Classical Heisenberg spins on the kagome strip, with J₁, J₁′, J₁″ and J₂′

The infinite kagome strip has sites (0,1) of type A and (−1,0), (1,0), (−1,2), (1,2) of type B, repeated with period (4,0), with metric R² = x² + 3y². Each site has a classical unit vector S in three dimensions, and H = Σ J Sᵢ·Sⱼ, counting each pair once, with couplings labelled by symmetry class.

class | R² | example | pairs per site
1 | 4 | (0,1) to (1,0), A–B | 4/5
1′ | 4 | (1,0) to (3,0), B–B | 2/5
1″ | 4 | (−1,0) to (1,0), B–B | 2/5
2′ | 12 | (1,0) to (1,2), B–B | 2/5

Bound the ground-state energy per site, E₀, for (J₁, J₁′, J₁″, J₂′) = (−4, −3, 3, 3), (6, 1, −2, 1), (−3, 3, 2, 2) and (−10, −4, 1, 1).

Decimal bounds are rounded outwards (lower ones down, upper ones up). Gaps come from the printed bounds.

The Luttinger–Tisza method relaxes |S| = 1 on every site to ⟨|S|²⟩ = 1 on average. The energy is then a quadratic form in Fourier modes, so E₀ ≥ min λ(k), where λ is the lowest eigenvalue of Λ = ½ Σ J e^(ik·r), summed over the separations r from one sublattice to another. Here k·r = ux, and the sublattices are those of (0,1), (1,0), (−1,0), (1,2) and (−1,2). The nonzero upper entries are
Λ₁₂ = Λ₁₄ = (1/2)J₁ e^(iu)
Λ₁₃ = Λ₁₅ = (1/2)J₁ e^(−iu)
Λ₂₃ = Λ₄₅ = (1/2)J₁′ e^(2iu) + (1/2)J₁″ e^(−2iu)
Λ₂₄ = Λ₃₅ = (1/2)J₂′

Symmetric points of the zone, with some exact eigenvalues, are:
k₁ = 0°: (−J₁′ − J₁″ − J₂′)/2, (J₂′ − J₁′ − J₁″)/2, (J₁′ + J₁″ − J₂′)/2, and two more
k₂ = 45°: (J₁′ − J₁″ − J₂′)/2, (J₁″ − J₁′ − J₂′)/2, (J₁′ − J₁″ + J₂′)/2, and two more

For (−4, −3, 3, 3), in terms of each class's mean C = ⟨Sᵢ·Sⱼ⟩, the energy per site is E = −(16/5)C₁ − (6/5)C₁′ + (6/5)C₁″ + (6/5)C₂′ ≥ −34/5. A squared sum of the spins a, b, c, … of a cluster is never negative, and averaging it over the cluster's symmetry images constrains these means. Brackets give the classes of its pairs. Elaborate squares can do better than simple ones, but are listed only where they match the best bound from λ.
On the rectangle a (−1,0), b (1,0), c (−1,2), d (1,2) [ab, cd in class 1″; ac, bd in 2′; ad, bc in a further class 3″, with R² = 16], ⟨|a + b − c − d|²⟩ = 4 + 4C₁″ − 4C₂′ − 4C₃″, so 1 + C₁″ − C₂′ − C₃″ ≥ 0. On the 5-site cluster a (−1,0), b (1,0), c (0,1), d (−1,2), e (1,2) [ac, bc, cd, ce in 1; ab, de in 1″; ad, be in 2′; ae, bd in 3″], ⟨|a + b − 2c + 2d + 2e|²⟩ = 14 − 24C₁ + 10C₁″ + 8C₂′ + 8C₃″, so 7 − 12C₁ + 5C₁″ + 4C₂′ + 4C₃″ ≥ 0. Adding these two with weights 4 and 1 cancels C₃″ and leaves L₁ = 11 − 12C₁ + 9C₁″ ≥ 0.
On the rectangle a (−1,0), b (1,0), c (−1,2), d (1,2) [ab, cd in 1″; ac, bd in 2′; ad, bc in 3″], ⟨|b + d − a − c|²⟩ = 4 − 4C₁″ + 4C₂′ − 4C₃″, so 1 − C₁″ + C₂′ − C₃″ ≥ 0. On a (−1,0), b (1,0), c (0,1), d (−1,2), e (1,2) [ac, bc, cd, ce in 1; ab, de in 1″; ad, be in 2′; ae, bd in 3″], ⟨|2a + b − 2c + 2d + e|²⟩ = 14 − 24C₁ + 8C₁″ + 10C₂′ + 8C₃″, so 7 − 12C₁ + 4C₁″ + 5C₂′ + 4C₃″ ≥ 0. Adding these two with weights 4 and 1 cancels C₃″ and leaves L₂ = 11 − 12C₁ + 9C₂′ ≥ 0. So E + 62/15 = (2/15)L₁ + (2/15)L₂ + (6/5)(1 − C₁′) ≥ 0.
In floating point, λ = −3.3197, −9/2 at the symmetric points. The least found is −9/2, at k₂. That is weaker than the bound so far. The eigenvector at 45° would need |S|² = (0, 5/4, 5/4, 5/4, 5/4) on the sublattices.
Lyons and Kaplan fix ⟨|S|²⟩ on each type of site, so a shift of Λ’s diagonal that sums to zero costs unit spins nothing. Adding −28/19 on A and 7/19 on B lifts the least λ to −4.1377, at k₁. This shift is not quite optimal. The eigenvector at 0° would need |S|² = (3.464, 0.384, 0.384, 0.384, 0.384) on the sublattices.
Coplanar spins at azimuth k·r + φ on the site at r (one φ for each sublattice), with k = 45°, φ = (0°, −122.2°, 122.2°, 32.2°, −32.2°), all at polar angle 90° (as whenever none is given), have C = (0.22155, 0.90183, −0.90183, −0.90183) and E ≤ −3.9555. Coplanar spins with k = 45°, φ = (0°, 0°, −90°, 180°, 90°) and polar angles (180°, 109.5°, 109.5°, 109.5°, 109.5°) have C = (0.33381, 1, −0.77715, −0.77715) and E ≤ −4.1333. So −62/15 ≤ E₀ ≤ −4.1333. Relative to the size of the upper bound, the gaps were 65% (bonds) and 0.00081% (squares, at the level of rounding).

For (6, 1, −2, 1), E = (24/5)C₁ + (2/5)C₁′ − (4/5)C₁″ + (2/5)C₂′ ≥ −32/5.
On (1,0), (0,1), (1,2) [ab, bc in 1; ac in 2′], ⟨|a + 2b + c|²⟩ = 6 + 8C₁ + 2C₂′, so L₃ = 3 + 4C₁ + C₂′ ≥ 0. So E + 28/5 = (2/5)L₃ + (16/5)(1 + C₁) + (2/5)(1 + C₁′) + (4/5)(1 − C₁″) ≥ 0.
Here λ = −6, −6.5208 at the symmetric points. The least found is −6.5208, at k₂. That is weaker than the bound so far. The eigenvector at 45° would need |S|² = (2.292, 0.677, 0.677, 0.677, 0.677) on the sublattices.
Adding 32/5 on A and −8/5 on B lifts the least λ to −28/5, at k₂.
Collinear spins with k = 45°, φ = (0°, 135°, −135°, 135°, −135°) have C = (−1, −1, 1, 1) and E = −28/5. So E₀ = −28/5. The gaps were 14% (bonds) and 0 (squares).

For (−3, 3, 2, 2), E = −(12/5)C₁ + (6/5)C₁′ + (4/5)C₁″ + (4/5)C₂′ ≥ −26/5.
On the sites of L₃, L₄ = ⟨|a − b + c|²⟩ = 3 − 4C₁ + 2C₂′ ≥ 0. So E + 49/15 = (4/45)L₁ + (2/45)L₂ + (1/5)L₄ + (6/5)(1 + C₁′) ≥ 0.
Here λ = −7/2, −2.7604 at the symmetric points. The least found is −7/2, at k₁. That is weaker than the bound so far. The eigenvector at 0° would need |S|² = (0, 5/4, 5/4, 5/4, 5/4) on the sublattices.
Adding −1 on A and 1/4 on B lifts the least λ to −13/4, at k₁ and k₂. A grid of N steps along each reciprocal period misses at most B(2π/N)²/8, where B sums bounds on Λ's second derivatives in those phases. With B = 23/32, the grid N = 8192 (refined only where needed, in interval arithmetic) has the least λ = −13/4, and so proves E₀ ≥ −3.2501.
Coplanar spins with k = 180°, φ = (0°, 102.4°, −102.4°, −102.4°, 102.4°) have C = (0.2147, −0.9078, −0.9078, −0.9078) and E ≤ −3.0571. Coplanar spins with k = 45°, φ = (0°, −45°, 45°, −45°, 45°) and polar angles (90°, 158°, 22°, 22°, 158°) have C = (0.3746, −1, −0.7193, −0.7193) and E ≤ −3.2499. So −3.2501 ≤ E₀ ≤ −3.2499. The gaps were 60% (bonds), 0.52% (squares) and 0.0062% (Lyons–Kaplan, all from the grid and rounding).

For (−10, −4, 1, 1), E = −8C₁ − (8/5)C₁′ + (2/5)C₁″ + (2/5)C₂′ ≥ −52/5.
On the sites of L₃, ⟨|2b − a − c|²⟩ = 6 − 8C₁ + 2C₂′, so L₅ = 3 − 4C₁ + C₂′ ≥ 0.
On (−1,0), (1,0), (0,1) [ac, bc in 1; ab in 1″], ⟨|2c − a − b|²⟩ = 6 − 8C₁ + 2C₁″, so L₆ = 3 − 4C₁ + C₁″ ≥ 0. So E + 44/5 = (2/5)L₅ + (2/5)L₆ + (24/5)(1 − C₁) + (8/5)(1 − C₁′) ≥ 0.
Here λ = −10.5125, −8.6119 at the symmetric points. The least found is −10.5125, at k₁. That is weaker than the bound so far. The eigenvector at 0° would need |S|² = (2.3752, 0.6562, 0.6562, 0.6562, 0.6562) on the sublattices.
Adding 56/5 on A and −14/5 on B lifts the least λ to −44/5, at k₁.
Collinear spins with k = 0°, φ = (0°, 0°, 0°, 0°, 0°) have C = (1, 1, 1, 1) and E = −44/5. So E₀ = −44/5. The gaps were 18% (bonds) and 0 (squares).